Sturmian bounds for HeH₄⁵⁺ as a square pyramid

Nuclei 1–4 (charge 1) are at height z = 0, 1.4 from the z axis, at azimuths 0°, 90°, 180° and 270°; nucleus 5 (charge 2) is at (0,0,2). They are held fixed. An electron in ℝ³, at distances r₁, …, r₅ from them, has H = −½Δ − 1/r₁ − 1/r₂ − 1/r₃ − 1/r₄ − 2/r₅ in atomic units. We enclose its ground energy E.

Bounds are rounded outwards (lower ones down, upper ones up), and the ratios Mv/v up for E's lower bound and down for its upper one. Gaps and percentages of −E come from the printed bounds.

The point group C₄v makes the sites within {1–4} equivalent. The table gives the distances Rᵢⱼ, the potential of the other charges Zⱼ, and ⟨H⟩ (rounded up) in each nucleus's own 1s orbital. Distances, overlaps and matrices are shown rounded, but used unrounded.
site | to 1 | to 2 | to 3 | to 4 | to 5 | Σ Zⱼ/Rᵢⱼ | 1s energy
1 | 0 | 1.98 | 2.8 | 1.98 | 2.44 | 2.19 | −2.60
5 | 2.44 | 2.44 | 2.44 | 2.44 | 0 | 1.64 | −3.63
Site 5 gives E ≤ −3.63, and merging all 6 units of charge gives E ≥ −18.

In the inner product of −½Δ + k²/2, k/rᵢ = Σₙ Pᵢₙ/n, where Pᵢₙ projects on the n² Sturmians of shell n about site i (hydrogen orbitals, all with exponent k). So H ≥ −k²/2 exactly when K = Σ ZᵢPᵢₙ/n is at most k (Birman–Schwinger). Past shell N, replacing 1/n by 1/(N+1) raises K and gives a lower bound on E, while replacing it by 0 gives an upper bound. As Σₙ Pᵢₙ = 1, either leaves a finite matrix.

For N = 1, K ≤ 3 + ½Σ ZᵢPᵢ₁, and that sum's nonzero eigenvalues are those of Mᵢⱼ = S(Rᵢⱼ)Zⱼ, with the overlap S(R) = (1+kR)e^(−kR). For a positive v, the top one lies between the least and greatest (Mv)ᵢ/vᵢ (Collatz–Wielandt). At k = 4.1, S(1.98) = 0.0027 and the rest are under 0.0005. With v = 1 the greatest ratio is 2.002. So K ≤ 3 + 2.002/2 ≤ 4.1, and E ≥ −8.405.
For the upper bound, K ≥ Σ ZᵢPᵢ₁. At k = 2, S(1.98) = 0.095, S(2.44) = 0.045 and S(2.8) = 0.024. Here are M, with its columns summed over equivalent sites, and a v:
M | 1–4 | 5 | v | Mv/v
1 | 1.214 | 0.089 | 1 | 2.015
5 | 0.178 | 2 | 9 | 2.019
So K reaches 2.015 ≥ 2, and E ≤ −2.

More shells, with k tuned, give these bounds in interval arithmetic. Only functions invariant under C₄v are needed, as the ground state is positive.
N | functions | tail 6/(N+1) | lower | upper | gap/(−E) | time
1 | 2 | 3 | −8.01 | −2.03 | 162% | 10 ms
2 | 7 | 2 | −5.56 | −2.33 | 88% | 10 ms
3 | 16 | 3/2 | −4.53 | −2.95 | 43% | 10 ms
4 | 30 | 6/5 | −4.07 | −3.33 | 20% | 10 ms
6 | 80 | 6/7 | −3.82 | −3.55 | 7.3% | 20 ms
8 | 166 | 2/3 | −3.76 | −3.62 | 3.8% | 40 ms
12 | 488 | 6/13 | −3.719 | −3.674 | 1.2% | 0.2 s
16 | 1076 | 6/17 | −3.709 | −3.687 | 0.60% | 1.2 s
19 | 1740 | 3/10 | −3.706 | −3.691 | 0.41% | 3.7 s
From N = 12 to 19 the gap falls like N^−2.4. The upper bound passes site 5's −3.63 by N = 12. An uncertified Ritz calculation in 260 Gaussians gives −3.700.

A cut only misprices the weight beyond it. Here, uncertified, are the N = 19 trial state's weights ⟨Pᵢₙ⟩ in percent, the Gaussians' ⟨1/rᵢ⟩ = −∂E/∂Zᵢ, and the same derivative of the N = 2 lower bound.
site | n=1 | 2 | 3 | 4 | 5 | 6 | n>6 | ⟨1/rᵢ⟩ | at N=2
1 | 1.0 | 4.4 | 14.5 | 25.9 | 21.2 | 9.1 | 23.9 | 0.452 | 1.11
5 | 83.4 | 12.2 | 3.0 | 1.1 | 0.2 | <0.1 | 0.1 | 1.84 | 3.33
So ⟨−½Δ⟩ ≈ −3.700 + 4×0.452 + 2×1.84 ≈ 1.8. Cutting only some sites from 12 shells to 2 drops the lower bound from −3.719 to −5.557 for {1–4} (50% of −E) and −3.727 for {5} (0.22%).

Changing the charge of {1–4}, at N = 12:
charge | E
0.25 | [−2.420, −2.401]
0.5 | [−2.844, −2.812]
0.75 | [−3.275, −3.235]
1 | [−3.719, −3.674]
1.25 | [−4.188, −4.146]
1.5 | [−4.724, −4.693]
E is concave in it, with slope −4⟨1/r₁⟩. So the chords from 1 to 0.25 and 1.25 prove 0.41 ≤ ⟨1/r₁⟩ ≤ 0.514.